Quantum bond vibrations in an acyclic C₁₄H₁₆ skeleton

In a Su–Schrieffer–Heeger model without Coulomb terms, 14 π electrons in all, each of spin ½, move on 14 carbon atoms, bonded along 1–2–3–4–5–6–7–8–9–10–11–12, 7–13–14. The one-electron matrix h has −t on each of the 13 bonds, and each t is the coordinate of its own untruncated oscillator, with the potential (t − 1)²/κ and the quantum ω. In units of an unstrained bond's hopping, κ = 1 and ω = 0.1. Enclose the ground energy E, counted from the free oscillators' zero-point energy.

Bounds are rounded outwards (lower ones down, upper ones up), and both terms of a bond's energy are rounded so as to lower it. The tables' gaps come from the printed numbers.

At t = 1, det(x + h) = (x − 1)(x + 1)(x² − x − 1)(x² + x − 1)(x⁸ − 9x⁶ + 25x⁴ − 21x² + 1). The occupied Hückel levels are −2.086, −1.778, −1.618, −1.198, −1.000, −0.618, −0.225, which before rounding give −17.047. A Lewis structure that doubles 1–2, 3–4, 5–6, 7–8, 9–10, 11–12, 13–14, at t = 2, gives E ≤ −7·3 = −21.

At any geometry the electrons' energy is at least −tr|X|, with X = h − μ, and tr|X| ≤ tr(A + XA⁻¹X)/2 for every matrix A > 0. That is quadratic in the t's, so H lies above a set of softened harmonic oscillators. For μ = 0 and a diagonal A, each atom adds −A/2. A bond gains −ct², with c the mean of 1/A on its two atoms, and its ground energy is −c/(1 − κc) + (ω/2)(√(1 − κc) − 1).
A = 2.4, as in McClelland's bound, gives E ≥ −14·1.2 − 13(0.7143 + 0.0119) = −26.2406. Better, take A = 1.9 on the three atoms with one bond, 2.4 on the ten atoms with two bonds and 2.8 on the one atom with three bonds:
three bonds of type 1–2: c = 215/456, 1 − κc = 241/456, energy −0.8922 − 0.0137
seven bonds of type 2–2: c = 5/12, 1 − κc = 7/12, energy −0.7143 − 0.0119
three bonds of type 2–3: c = 65/168, 1 − κc = 103/168, energy −0.6311 − 0.0109
So E ≥ −(3·1.9 + 10·2.4 + 1·2.8)/2 − 3·0.9059 − 7·0.7262 − 3·0.642 = −25.9771.

From above, relaxing the bonds to t = 1 + κp, with p the bond order, moves the levels to −3.31, −2.91, −2.65, −2.09, −1.80, −1.26, −0.68, at an elastic cost of 6.281. From the unrounded levels, that determinant gives E ≤ −23.123, and mixing in states with one phonon and one electron–hole pair gives E ≤ −23.168 (30 ms). The unrounded levels' HOMO–LUMO gap goes from 0.450 to 1.352. The tables give upper minus lower bound relative to the upper bound's gain over Hückel, here 6.121. The choice A = |X|, with μ at the Fermi level, makes the inequality exact at one geometry. At the relaxed one its diagonal is 1.79, 2.29, 2.10, 2.16, 2.13, 2.11, 2.39, 2.03, 2.18, 2.07, 2.29, 1.78, 2.27, 1.82. The first two rows are worked above, and each later bound is a separate certificate with a full matrix A.
A | E ≥ | gap
a number | −26.2406 | 50%
by number of bonds | −25.9771 | 46%
|X| with every t ≈ 1.65 | no bound: the oscillators are unstable | undefined
|X| at the relaxed geometry | −23.380 | 3.5%
optimized (10 ms) | −23.376 | 3.4%

At the relaxed geometry the comparison potential touches the true one and is convex, so for classical nuclei that geometry is the global minimum (to 10⁻⁶ in energy). The optimized A leaves frequencies of 0.38, 0.44, 0.49, 0.52, 0.55, 0.57, 0.62, 0.69, 0.73, 0.75, 0.77, 0.77, 0.79 times ω. Against the determinant it loses 0.253, 1.5% of that in the potential's minimum and 98.5% in zero-point energy, while the phonon admixture gains 0.045. Uncertified:
bonds | Hückel p | relaxed t | mean t in the lower bound
1–2 | 0.86 | 1.93 | 1.92
2–3 | 0.50 | 1.36 | 1.37
3–4 | 0.75 | 1.86 | 1.83
4–5 | 0.54 | 1.40 | 1.42
5–6 | 0.74 | 1.85 | 1.82
6–7 | 0.50 | 1.39 | 1.41
7–8 | 0.65 | 1.79 | 1.75
7–13 | 0.43 | 1.33 | 1.34
8–9 | 0.58 | 1.43 | 1.46
9–10 | 0.73 | 1.85 | 1.81
10–11 | 0.51 | 1.37 | 1.39
11–12 | 0.85 | 1.93 | 1.91
13–14 | 0.89 | 1.94 | 1.93

one change | range of relaxed t | E ≥, relaxed A | E ≥, optimized A | E ≤ | gap
ω = 0.03 | as above | −23.201 | −23.201 | −23.137 | 1.1%
ω = 0.3 | as above | −23.891 | −23.857 | −23.246 | 9.9%
ω = 0.5 | as above | −24.402 | −24.313 | −23.315 | 16%
ω = 1 | as above | −25.681 | −25.371 | −23.456 | 30%
κ = 0.1 | 1.04 to 1.09 | −17.678 | −17.677 | −17.644 | 5.5%
κ = 0.2 | 1.08 to 1.18 | −18.307 | −18.306 | −18.245 | 5.1%
κ = 0.3 | 1.12 to 1.27 | −18.937 | −18.935 | −18.848 | 4.8%
κ = 1.2 | 1.38 to 2.14 | −24.668 | −24.664 | −24.435 | 3.1%
κ = 1.5 | 1.44 to 2.43 | −26.619 | −26.615 | −26.361 | 2.7%